Temple and Lehmann bounds for an ion with a frozen exponential core in the p wave

In the continuum in three dimensions, H = −½∇² + V(r) in atomic units, with V(r) = −6/r − 2(1/r + 6)e^(−12r). Bound the lowest level E with ℓ = 1, using N-term polynomials in r times r² e^(−3r) or in r² times r² e^(−1.75r²) as reduced radial functions. Errors are relative to the binding energy.

Bounds are rounded outwards (lower ones down, upper ones up), and Temple's parameter ρ is rounded down. Errors and the gap come from the printed numbers.

Temple's bound, E ≥ ⟨H⟩ − σ²/(ρ − ⟨H⟩) with σ² = ⟨H²⟩ − ⟨H⟩², follows from (H − E)(H − ρ) ≥ 0. It needs a ρ above ⟨H⟩ and no higher than the rest of this sector's spectrum. Interval arithmetic shows V + 1/r² ≥ −2.05 + 0.04520448/sinh²(0.96r) − 8.56424448 sech²(0.96r). That Pöschl–Teller potential, a constant plus ½[α²s(s − 1)/sinh²(αr) − α²b(b + 1) sech²(αr)] with α = 0.96, s = 1.09 and b = 3.84, adds ½[−α²(b − s − 2n)²] to that constant for n nodes. It therefore has its second level at −2.05 + ½[−(0.96·0.75)²] ≈ −2.309, so take ρ = −2.4. For reference, node counting gives −4.5944892 < E < −4.5944891. The tables give the N-term Ritz upper bound, that state's variance and Temple bound, and Lehmann's lower bound. Brackets give errors from the middle of the node count's interval.

For u = r² e^(−3r), Hu/u = −4.5 − 2e^(−12r)/r − 12e^(−12r). ⟨e^(−12r)/r⟩ = 1/54 ≈ 0.0185185 and ⟨e^(−12r)⟩ = 1/243 ≈ 0.00411523, so ⟨H⟩ ≈ −4.58642. The square is 20.25 + 18e^(−12r)/r + 108e^(−12r) + 4e^(−24r)/r² + 48e^(−24r)/r + 144e^(−24r), so ⟨H²⟩ ≈ 20.250000 + 0.333333 + 0.444444 + 0.096000 + 0.115200 + 0.046080 ≈ 21.28506 and σ² ≈ 0.2498. Temple subtracts 0.2498/2.186 ≈ 0.1143.
With u normalized and ru added, the matrices of 1, H and H² are S ≈ [[1, 0.833333], [0.833333, 0.833333]], H ≈ [[−4.58642, −3.77195], [−3.77195, −3.25686]] and G ≈ [[21.2851, 17.7348], [17.7348, 15.6561]]. From the unrounded entries, Ritz's equation is λ² + 5.704527λ + 5.110059 ≈ 0. Lehmann's bound, the best Temple bound in the span, is the root below ρ of det(G − ρH − λ(H − ρS)), here λ² + 1.812912λ − 13.25679 ≈ 0.
N | Ritz | its σ² | its Temple bound | Lehmann
1 | −4.5864 (0.18%) | 0.250 | −4.71 (2.5%) | −4.71 (2.5%)
2 | −4.5916 (0.063%) | 0.180 | −4.674 (1.7%) | −4.659 (1.4%)
3 | −4.5930 (0.032%) | 0.121 | −4.649 (1.2%) | −4.625 (0.66%)
4 | −4.59378 (0.015%) | 0.0724 | −4.627 (0.71%) | −4.613 (0.40%)
6 | −4.59434 (0.0032%) | 0.0203 | −4.6036 (0.20%) | −4.5984 (0.085%)
8 | −4.594463 (0.00057%) | 0.00417 | −4.5964 (0.042%) | −4.59512 (0.014%)
At N = 8 (90 ms), the Ritz state's innermost 1% of probability carries 82% of σ², and its outermost 1% carries 1%. The node count's ρ = −2.03 would take Lehmann's bound to −4.59484 (0.0076%).

For u = r² e^(−1.75r²), Hu/u = −6/r + 8.75 − 6.125r² − 2e^(−12r)/r − 12e^(−12r). ⟨1/r⟩ = 2√14/(3√π) ≈ 1.407336, ⟨r²⟩ = 5/7 ≈ 0.7142857, ⟨e^(−12r)/r⟩ ≈ 0.006719192 and ⟨e^(−12r)⟩ ≈ 0.001870407, so ⟨H⟩ ≈ −4.10490. The square is 36/r² − 105/r + 76.5625 + 73.5r − 107.1875r² + 37.515625r⁴ + 24e^(−12r)/r² + 109e^(−12r)/r − 210e^(−12r) + 24.5r e^(−12r) + 147r²e^(−12r) + 4e^(−24r)/r² + 48e^(−24r)/r + 144e^(−24r), so ⟨H²⟩ ≈ 84.0000 − 147.7703 + 76.5625 + 59.1081 − 76.5625 + 26.7969 + 0.7498 + 0.7324 − 0.3928 + 0.0155 + 0.0368 + 0.0186 + 0.0267 + 0.0126 ≈ 23.334 and σ² ≈ 6.484. Temple subtracts 6.484/1.705 ≈ 3.803.
Adding r²u gives S ≈ [[1, 0.714286], [0.714286, 0.714286]], H ≈ [[−4.1049, −2.95443], [−2.95443, −2.08318]] and G ≈ [[23.3344, 14.7197], [14.7197, 12.0192]]. From the unrounded entries, Ritz's equation is λ² + 3.89376λ − 0.869159 ≈ 0. Lehmann's is λ² + 2.17917λ − 40.0868 ≈ 0.
N | Ritz | its σ² | its Temple bound | Lehmann
1 | −4.104 (11%) | 6.48 | −7.91 (72%) | −7.91 (72%)
2 | −4.105 (11%) | 6.38 | −7.85 (71%) | −7.52 (64%)
3 | −4.41 (4.0%) | 4.97 | −6.89 (50%) | −6.06 (32%)
4 | −4.42 (3.8%) | 5.10 | −6.95 (51%) | −6.00 (31%)
6 | −4.502 (2.0%) | 4.48 | −6.64 (45%) | −5.58 (21%)
8 | −4.536 (1.3%) | 3.99 | −6.41 (40%) | −5.39 (17%)
At N = 8 (2.2 s), the Ritz state's innermost 1% of probability carries 74% of σ², and its outermost 1% carries 2%.

With ρ = −2.4, the tables give at best −4.59512 ≤ E ≤ −4.594463, a gap of 0.014%.